A ground-state bootstrap for a spin-½ chain of period two with XZX, YYX and X terms

Each cell n ∈ ℤ has two spins ½, with Pauli matrices (Xₙ, Yₙ, Zₙ) and (X′ₙ, Y′ₙ, Z′ₙ), and

H = Σₙ [−XₙZ′ₙXₙ₊₁ + 2 YₙY′ₙXₙ₊₁ + Xₙ].

Without a trial state, bound ⟨Z′ₙ⟩ and the energy per cell, e, in every translation-invariant ground state.

Bounds are rounded outwards (lower ones down, upper ones up). Widths and percentages come from the printed bounds.

A ground state is stationary and no local operator A can lower its energy, so ⟨[H, A]⟩ = 0 and ⟨A†[H, A]⟩ ≥ 0. For example,

[H, Xₙ] = 2i(−2ZₙY′ₙXₙ₊₁),
[H, Zₙ] = 2i(−Yₙ + Xₙ₋₁Z′ₙ₋₁Yₙ − 2Yₙ₋₁Y′ₙ₋₁Yₙ + 2XₙY′ₙXₙ₊₁ + YₙZ′ₙXₙ₊₁),
[H, X′ₙ] = 2i(−XₙY′ₙXₙ₊₁ − 2YₙZ′ₙXₙ₊₁),
[H, Z′ₙ] = 2i(2YₙX′ₙXₙ₊₁).

A semidefinite program over locally translation-invariant density matrices on five spins (ordered 1, 1′, 2, …) gives only ⟨Z′ₙ⟩ ≥ −1. Each line adds one equation, or the real part of one inequality, rescaled and with its strings translated to the origin. It was picked for its gain and brevity, from up to 12 violated ones tried at that step. Its value at the previous optimum and the program's new bound follow. Any last steps that gained almost nothing are left out.
- A = Y₁X′₁X₂: ⟨2Z′₁ − Z₁X′₁X₂ + X₁Z′₁Z₂X′₂X₃ + 2Y₁X′₁Z₂Y′₂X₃ − 2Y₁Y′₁Z₂X′₂X₃⟩ = 0 (was −2.00), and now ⟨Z′ₙ⟩ ≥ −0.834.
- A = Y₁ − iZ₁: ⟨X₁ − X₁Z′₁ + 2Y₁Y′₁ − Z′₁X₂ − 2X₁Z′₁X₂ + 3Y₁Y′₁X₂⟩ ≤ −1 (was 6.54), and now ⟨Z′ₙ⟩ ≥ −0.793.
- A = Y₁X′₁: ⟨Z₁X′₁ − 2Z′₁X₂ − X₁Z′₁Z₂X′₂ + 2Y₁Y′₁Z₂X′₂⟩ = 0 (was −0.91), and now ⟨Z′ₙ⟩ ≥ −0.776.
- A = 2X′₁Y₂ − iX′₁Z₂: ⟨5X₁ − 4Z′₁X₂ − 5X₁Z′₁X₂ + 2Y₁Y′₁X₂⟩ ≤ −4 (was −1.05), and now ⟨Z′ₙ⟩ ≥ −0.757.

Starting afresh from ⟨Z′ₙ⟩ ≤ 1:
- A = Y₁X′₁X₂: ⟨2Z′₁ − Z₁X′₁X₂ + X₁Z′₁Z₂X′₂X₃ + 2Y₁X′₁Z₂Y′₂X₃ − 2Y₁Y′₁Z₂X′₂X₃⟩ = 0 (was 2.00), and now ⟨Z′ₙ⟩ ≤ 0.834.

Starting afresh from e ≤ 2.687:
- A = Y₁ − iZ₁: ⟨X₁ − X₁Z′₁ + 2Y₁Y′₁ − Z′₁X₂ − 2X₁Z′₁X₂ + 3Y₁Y′₁X₂⟩ ≤ −1 (was 6.68), and now e ≤ 0.942.
- A = X′₁ − 2X′₁X₂: ⟨4X₁Z′₁ − 8Y₁Y′₁ − 5X₁Z′₁X₂ + 18Y₁Y′₁X₂⟩ ≤ 0 (was 21.82), and now e ≤ 0.542.
- A = X₁ + 2Z′₁ − 2iY₁X′₁: ⟨10X₁ + 2X₁Z′₁X₂ + 13Y₁Y′₁X₂ + 4Z₁X′₁X₂⟩ ≤ 0 (was 11.92), and now e ≤ 0.144.

The state may be averaged over complex conjugation and over the Pauli strings that commute with H, which settles many equations. With the remaining ones that fit the window (for single strings A within it), and the inequalities of all A on k adjacent spins, the bounds are as follows. Widths are those of e, relative to the estimate |e| ≈ 2.6746 from the trial state below.

spins | k | equations | ⟨Z′ₙ⟩ | e | width / |e| | time
3 | 1 | 0 | −1 to 1 | −3.237 to 0.334 | 134% | 0.07 s
4 | 1 | 2 | −0.984 to 0.979 | −2.829 to 0.333 | 118% | 0.1 s
5 | 3 | 10 | 0.781 to 0.834 | −2.677 to −2.604 | 2.7% | 0.5 s
6 | 3 | 40 | 0.783 to 0.834 | −2.677 to −2.606 | 2.7% | 2 s
7 | 4 | 104 | 0.8200 to 0.8282 (unconverged) | −2.6775 to −2.6687 (unconverged) | 0.33% | 16 s

A matrix-product state of bond dimension 16 has ⟨Z′ₙ⟩ = 0.8243 and proves e ≤ −2.6746. On seven spins:

conditions | ⟨Z′ₙ⟩
equations only | −0.826 to 0.826
equations, k = 1 | −0.688 to 0.826
equations, k = 2 | −0.623 to 0.826
equations, k = 3 | 0.791 to 0.826
equations, k = 4 | 0.8200 to 0.8282 (unconverged)
e ≤ −2.6746 only | 0.805 to 0.838
equations, k = 4, e ≤ −2.6746 | 0.8204 to 0.8263 (unconverged)

Without a trial state, the best bounds are 0.8200 ≤ ⟨Z′ₙ⟩ ≤ 0.826 and −2.677 ≤ e ≤ −2.6687. They come from the first table's row for seven spins, except for the upper bound on ⟨Z′ₙ⟩, from the second table's row “equations only”, and the lower bound on e, from the first table's row for six spins. The programs' certificates are not printed.